Spin-polarized electrons in the n = 0 Landau level at ν = 2/5 with Coulomb repulsion: bounds in the thermodynamic limit

Spin-polarized electrons are restricted to the n = 0 Landau level of the infinite plane, at filling ν = 2/5. In units of the magnetic length ℓ and e²/ℓ, the potential's Fourier transform is 2πf(q)/q with f = 1, the level's form factor is F(q) exp(−q²/4) with F = 1, and a uniform background cancels the q = 0 term. Bound e, the least energy per particle of a translation-invariant state.

Bounds are rounded outwards (lower ones down, upper ones up). Gaps come from the printed numbers.

A full level has the exchange energy −X, with X = ½∫ f F² exp(−q²/2) dq ≈ 0.62666 (rounded up), and uniform Hartree–Fock has e₀ = −νX ≈ −0.2507. Fourier components b_G of the local filling add Σ b_G² U(G)/(2ν), where U is the direct minus the exchange potential. These periodic states (the crystals are triangular), averaged over translations, bound e from above. Each shows its first shells with |b_G| > 0.002, with U at the unrounded G, and r collects the other shells and the rounding.
Stripes of wave number 1.5, G ≈ 1.50, 3.00, 4.50: e₀ + (5/4)·[2·0.303²·(−0.555) + 2·0.094²·(−0.357) + 2·0.062²·(−0.229) + r] ≤ −0.391, with r ≈ −0.0024.
Electron crystal, G ≈ 1.70, 2.95, 3.41: e₀ + (5/4)·[6·0.193²·(−0.552) + 6·0.048²·(−0.363) + 6·0.018²·(−0.310) + r] ≤ −0.4121, with r ≈ −0.0002.
Two-electron bubbles, G ≈ 1.20, 2.09, 2.41: e₀ + (5/4)·[6·0.177²·(−0.499) + 6·0.012²·(−0.502) + 6·0.042²·(−0.447) + r] ≤ −0.390, with r ≈ −0.013.
Three-electron bubbles, G ≈ 0.98, 1.70, 1.97: e₀ + (5/4)·[6·0.174²·(−0.372) + 6·0.019²·(−0.552) + 6·0.047²·(−0.521) + r] ≤ −0.362, with r ≈ −0.0134.

The pair projector on relative angular momentum m has the Fourier transform 4π L_m(q²) exp(−q²/2), with Laguerre's L_m. A positive-definite interaction costs at least its Hartree energy less its self-energy, which for that projector is ν − (−1)^m per particle. Pairs with even m don't occur, so their energies can be changed freely, and the others can be lowered. So add any pair energies w_m with w_m ≤ 0 for odd m and P(q) = f F² + 2q Σ w_m L_m(q²) ≥ 0 for q ≥ 0. Then e ≥ −X − (3/5) Σ_even w_m + (7/5) Σ_odd w_m.
With w₀, …, w₂ = −0.369, −0.041, 0, Σ w_m L_m(x) = −0.41 + 0.041 x, at x = q². An exact root count shows P ≥ 0, with a local minimum of 0.0019 at q ≈ 1.83. So e ≥ −0.62666 + (−3/5)·(−0.369) + (7/5)·(−0.041) ≥ −0.4627.
With w₀, …, w₄ = −0.408, −0.057, −0.008, 0, 0.002, Σ w_m L_m(x) = −0.471 + 0.065 x + 0.004 x²/2! − 0.008 x³/3! + 0.002 x⁴/4!, at x = q². An exact root count shows P ≥ 0, with local minima of 0.0044 at q ≈ 1.69 and 0.069 at q ≈ 2.78. So e ≥ −0.62666 + (−3/5)·(−0.414) + (7/5)·(−0.057) ≥ −0.4581.

The table gives the best such bound, with w_m to six places, as more m are used, so its rows are separate certificates that can beat the more coarsely rounded working above. It also describes the dual optimum (uncertified): the rings where P = 0, which carry all its structure factor, and its pairs per particle in each channel, which would be 4/5 without correlations.
m ≤ | e ≥ | gap | first rings, q | pairs, m = 1, 3, … | time
0 | −0.6267 | 133% | – | – | 0.1 s
2 | −0.4624 | 31% | 1.82 | 0 | 0.4 s
4 | −0.4567 | 28% | 1.71, 3.01 | 0, 0.89 | 0.3 s
6 | −0.4567 | 28% | 1.72, 3.01 | 0, 0.89, 2.73 | 0.1 s
8 | −0.4567 | 28% | 1.71, 3.01 | 0, 0.89, 2.69, 0 | 0.3 s
12 | −0.4559 | 27% | 1.68, 2.51, 3.17 | 0, 1.02, 2.15, 0.09 | 0.3 s
20 | −0.4559 | 27% | 1.68, 2.50, 3.17 | 0, 1.02, 2.15, 0.08 | 0.4 s
32 | −0.4558 | 27% | 1.67, 2.34, 2.75 | 0, 1.03, 2.12, 0.10 | 0.8 s
So −0.4558 ≤ e ≤ −0.4121, with the lower bound from the row m ≤ 32, whose own certificate isn't printed. Gaps are shares of e₀ − (−0.4121) = 0.1614, and include the trial state's error.

Other fillings, with m ≤ 20:
ν | e ≥ | e ≤ | best state tried
1/6 | −0.3097 | −0.2985 | electron crystal
1/4 | −0.3728 | −0.3511 | electron crystal
1/3 | −0.4228 | −0.3884 | electron crystal
1/2 | −0.4974 | −0.4433 | electron crystal